Three-index conditions on a few orbitals: triplet Zr₂, (8e, 11o)

The bond length is set to 2.24 Å. H is the Coulomb Hamiltonian of 8 electrons in the 11 natural orbitals of a ³B₁g CASSCF/def2-TZVP (core potential on Zr) solution, with 8 inner orbitals (2 ag, 1 b₂g, 1 b₃g, 2 b₁u, 1 b₂u, 1 b₃u) kept full. This finite model is defined by its integrals in double precision, and its lower bounds say nothing about the continuum.

Orbitals (D2h labels; main atomic weights; outer means beyond the valence shells):
1 (ag): σ; Zr 5s 96%
2 (b₃u), 3 (b₂u): π; Zr 4d 98%
4 (ag): σ; Zr 4d 93%
5 (b₁g): δ; Zr 4d 99%
6 (b₂g), 7 (b₃g): π*; Zr 4d 94%
8 (b₁u): σ*; Zr 5s 94%
9 (au): δ*; Zr 4d 100%
10 (b₁u): σ*; Zr 4d 94%
11 (ag): outer Zr p

The determinant Φ with occupations |22211000000⟩ and unpaired spins up lies at −92.8018 hartree. E is H's lowest triplet eigenvalue, in millihartree (mEh) from there, and −E will be called the correlation energy. On which orbitals must T1 and T2′ be imposed to mend the DQG lower bound?

Energy bounds are rounded outwards (lower ones down, upper ones up). The gaps and percentages that follow come from the printed numbers.

⟨H⟩ is linear in the one- and two-electron density matrices (the moments), so its minimum under conditions that every state obeys is a lower bound, here certified in interval arithmetic. The minimizing moments are called the optimum. With annihilators a, occupations n = a†a and their total N, ⟨B†B⟩ ≥ 0 for any linear combination B of monomials aa (D), a†a† (Q) or a†a (G). For aaa (T1) or a†aa (T2), the three-electron terms cancel in ⟨B†B + BB†⟩ ≥ 0. T2′ is ⟨B†B + CC†⟩ ≥ 0, where C is of type a†aa and B adds single annihilators to it. The moments are averaged over the triplet (Ψ's below, too), and obey the sum rules ⟨S²⟩ = 2 and ⟨X(N − 8)⟩ = 0 for X = 1 or a†a.

Full CI (6,370 ³B₁g functions) gives a state Ψ with the leading weights |22211000000⟩ 0.837, |21210100100⟩ 0.013, |22110010100⟩ 0.013, |21201100010⟩ 0.012, |12210001100⟩ 0.012, |21111110000⟩ 0.012 and occupations 1.928, 1.909, 1.898, 0.952, 0.945, 0.085, 0.082, 0.069, 0.061, 0.048, 0.022. Another triplet lies only about 29 mEh higher, so an optimum may resemble a mixture of states more than Ψ. Ψ proves E ≤ −154.55 and is numerically exact, so a lower bound's gap to that is its own slack. DQG gives E ≥ −183.2 in 0.4 s, a gap of 28.65 mEh, or 19% of the correlation energy.

Restricted to k orbitals, T1 and T2′ are matrices with one row for each operator, or k(2k² − k + 1) spin-adapted rows. The DQG optimum, with (uncertified) occupations 1.881, 1.811, 1.804, 1.127, 0.864, 0.100, 0.099, 0.116, 0.079, 0.070, 0.050, violates them by over 10⁻⁵ on 12 of the 55 pairs, 89 of the 165 triples and 283 of the 330 quadruples of orbitals. An eigenvalue is the least value of a condition's mean square over B with coefficients of norm 1. Each line below adds the conditions on one of the most violated sets to DQG, or on all sets of a size at once, as separate matrices.
orbitals | rows | lowest eigenvalue | E ≥ | DQG gap closed
{4,10} | 14 | −0.025 | −182.9 | 1.0%
{1,4} | 14 | −0.012 | −183.1 | 0.3%
{4,8,10} | 48 | −0.026 | −182.9 | 1.0%
{1,4,10} | 48 | −0.026 | −182.9 | 1.0%
{4,10,11} | 48 | −0.026 | −182.8 | 1.4%
{1,4,10,11} | 116 | −0.029 | −182.3 | 3.1%
{1,4,8,10} | 116 | −0.027 | −182.5 | 2.4%
{1,4,5,11} | 116 | −0.027 | −182.3 | 3.1%
{1,3,4,11} | 116 | −0.027 | −182.2 | 3.5%
all pairs | 770 | – | −182.6 | 2.1%
all triples | 7920 | – | −181.0 | 7.7%

Now grow the best of those quadruples, 1 [σ], 3 [π], 4 [σ] and 11 [outer Zr p], by adding each time the orbital that exposes the lowest eigenvalue. The DQG optimum violates T1 on the set. For B = a₁₁↑a₃↑a₁↑ (braces are anticommutators), {B†, B} = n₁↑n₃↑n₁₁↑ + (1−n₁↑)(1−n₃↑)(1−n₁₁↑) = 1 − n₁↑ − n₃↑ − n₁₁↑ + n₁↑n₃↑ + n₁↑n₁₁↑ + n₃↑n₁₁↑ has the mean 0.004 in Ψ, but −0.003 in that optimum.
The DQG optimum violates T2′ on the set. For B = a†₁↓a₄↓a₄↑, {B†, B} = (1−n₁↓)n₄↑n₄↓ + n₁↓(1−n₄↑)(1−n₄↓) = n₁↓ − n₁↓n₄↑ − n₁↓n₄↓ + n₄↑n₄↓ has the mean 0.042 in Ψ, but −0.011 in that optimum. With 116 rows on {1,3,4,11} (0.4 s), E ≥ −182.2: 3.5% of the DQG gap is closed.

Adding orbital 2, 5, 6, 7, 8, 9 or 10 would expose an eigenvalue of −0.0083, −0.034, −0.0062, −0.018, −0.014, −0.014 or −0.028, so 5 [δ] is next. The previous optimum violates T1 on the enlarged set. Take B₁ = a₁₁↑a₄↓a₃↑, B₂ = a₁₁↑a₄↑a₃↓ and B₃ = a₅↓a₅↑a₃↑, with {B₂†, B₃} = 0.
rounded mean of | Ψ | optimum
{B₁†, B₁} = n₃↑n₄↓n₁₁↑ + (1−n₃↑)(1−n₄↓)(1−n₁₁↑) = 1 − n₃↑ − n₄↓ − n₁₁↑ + n₃↑n₄↓ + n₃↑n₁₁↑ + n₄↓n₁₁↑ | 0.0282 | 0.0168
{B₂†, B₂} = n₃↓n₄↑n₁₁↑ + (1−n₃↓)(1−n₄↑)(1−n₁₁↑) | 0.0292 | 0.0145
{B₃†, B₃} = n₃↑n₅↑n₅↓ + (1−n₃↑)(1−n₅↑)(1−n₅↓) | 0.0145 | 0.0092
{B₁†, B₂} = [n₁₁↑ + (1−n₁₁↑)]a†₃↑a†₄↓a₄↑a₃↓ = a†₃↑a†₄↓a₄↑a₃↓ | 0.0000 | 0.0144
{B₁†, B₃} = [n₃↑ + (1−n₃↑)]a†₄↓a†₁₁↑a₅↓a₅↑ = a†₄↓a†₁₁↑a₅↓a₅↑ | 0.0000 | 0.0071
For B = B₁ − B₂ − B₃, the last column gives ⟨B†B + BB†⟩ = 0.0168 + 0.0145 + 0.0092 − 2×0.0144 − 2×0.0071 = −0.0025, against 0.0719 in Ψ.
The previous optimum violates T2′ on the enlarged set. For B = a†₁₁↓a₁₁↑a₅↑, {B†, B} = n₅↑n₁₁↑(1−n₁₁↓) + (1−n₅↑)(1−n₁₁↑)n₁₁↓ = n₁₁↓ + n₅↑n₁₁↑ − n₅↑n₁₁↓ − n₁₁↑n₁₁↓ has the mean 0.002 in Ψ, but −0.008 in that optimum. With 230 rows on {1,3,4,5,11} (0.5 s), E ≥ −181.6: 5.6% of the DQG gap is closed.

Adding orbital 2, 6, 7, 8, 9 or 10 would expose an eigenvalue of −0.021, −0.0055, −0.017, −0.021, −0.014 or −0.030, so 10 [σ*] is next. The previous optimum violates T1 on the enlarged set. For B = a₁₀↑a₄↓a₄↑, {B†, B} = n₄↑n₄↓n₁₀↑ + (1−n₄↑)(1−n₄↓)(1−n₁₀↑) = 1 − n₄↑ − n₄↓ − n₁₀↑ + n₄↑n₄↓ + n₄↑n₁₀↑ + n₄↓n₁₀↑ has the mean 0.026 in Ψ, but −0.030 in that optimum.
The previous optimum violates T2′ on the enlarged set. Take B₁ = a†₁₀↓a₁₁↑a₃↓ and B₂ = a†₁₀↑a₁₁↑a₃↑.
rounded mean of | Ψ | optimum
{B₁†, B₁} = n₃↓(1−n₁₀↓)n₁₁↑ + (1−n₃↓)n₁₀↓(1−n₁₁↑) = n₁₀↓ − n₃↓n₁₀↓ + n₃↓n₁₁↑ − n₁₀↓n₁₁↑ | 0.00862 | 0.00507
{B₂†, B₂} = n₃↑(1−n₁₀↑)n₁₁↑ + (1−n₃↑)n₁₀↑(1−n₁₁↑) | 0.00803 | 0.00459
{B₁†, B₂} = −[n₁₁↑ + (1−n₁₁↑)]a†₃↓a†₁₀↑a₁₀↓a₃↑ = −a†₃↓a†₁₀↑a₁₀↓a₃↑ | −0.00121 | −0.00507
In the last column the cross term's size exceeds the Cauchy–Schwarz limit √(0.00507×0.00459) = 0.00482. For B = B₁ + B₂, ⟨B†B + BB†⟩ = 0.00507 + 0.00459 − 2×0.00507 = −0.00048, against 0.01423 in Ψ. With 402 rows on {1,3,4,5,10,11} (0.5 s), E ≥ −181.2: 7.0% of the DQG gap is closed.

Adding orbital 2, 6, 7, 8 or 9 would expose an eigenvalue of −0.021, −0.0063, −0.021, −0.021 or −0.015, so 8 [σ*] is next. With 644 rows on {1,3,4,5,8,10,11} (0.8 s), E ≥ −179.5: 13% of the DQG gap is closed.

Adding orbital 2, 6, 7 or 9 would expose an eigenvalue of −0.022, −0.010, −0.023 or −0.018, so 7 [π*] is next. With 968 rows on {1,3,4,5,7,8,10,11} (1.7 s), E ≥ −177.6: 20% of the DQG gap is closed.

Adding orbital 2, 6 or 9 would expose an eigenvalue of −0.022, −0.010 or −0.018, so 2 [π] is next. With 1,386 rows on {1,2,3,4,5,7,8,10,11} (2.3 s), E ≥ −174.54: 30% of the DQG gap is closed.

Adding orbital 6 or 9 would expose an eigenvalue of −0.020 or −0.020, so 9 [δ*] is next. With 1,910 rows on {1,2,3,4,5,7,8,9,10,11} (4.5 s), E ≥ −171.30: 42% of the DQG gap is closed.

Orbital 6 [π*] comes last. With 2,552 rows on {1,2,3,4,5,6,7,8,9,10,11} (8.1 s), E ≥ −158.39: 87% of the DQG gap is closed, and 3.84 mEh (2.5% of the correlation energy) is left.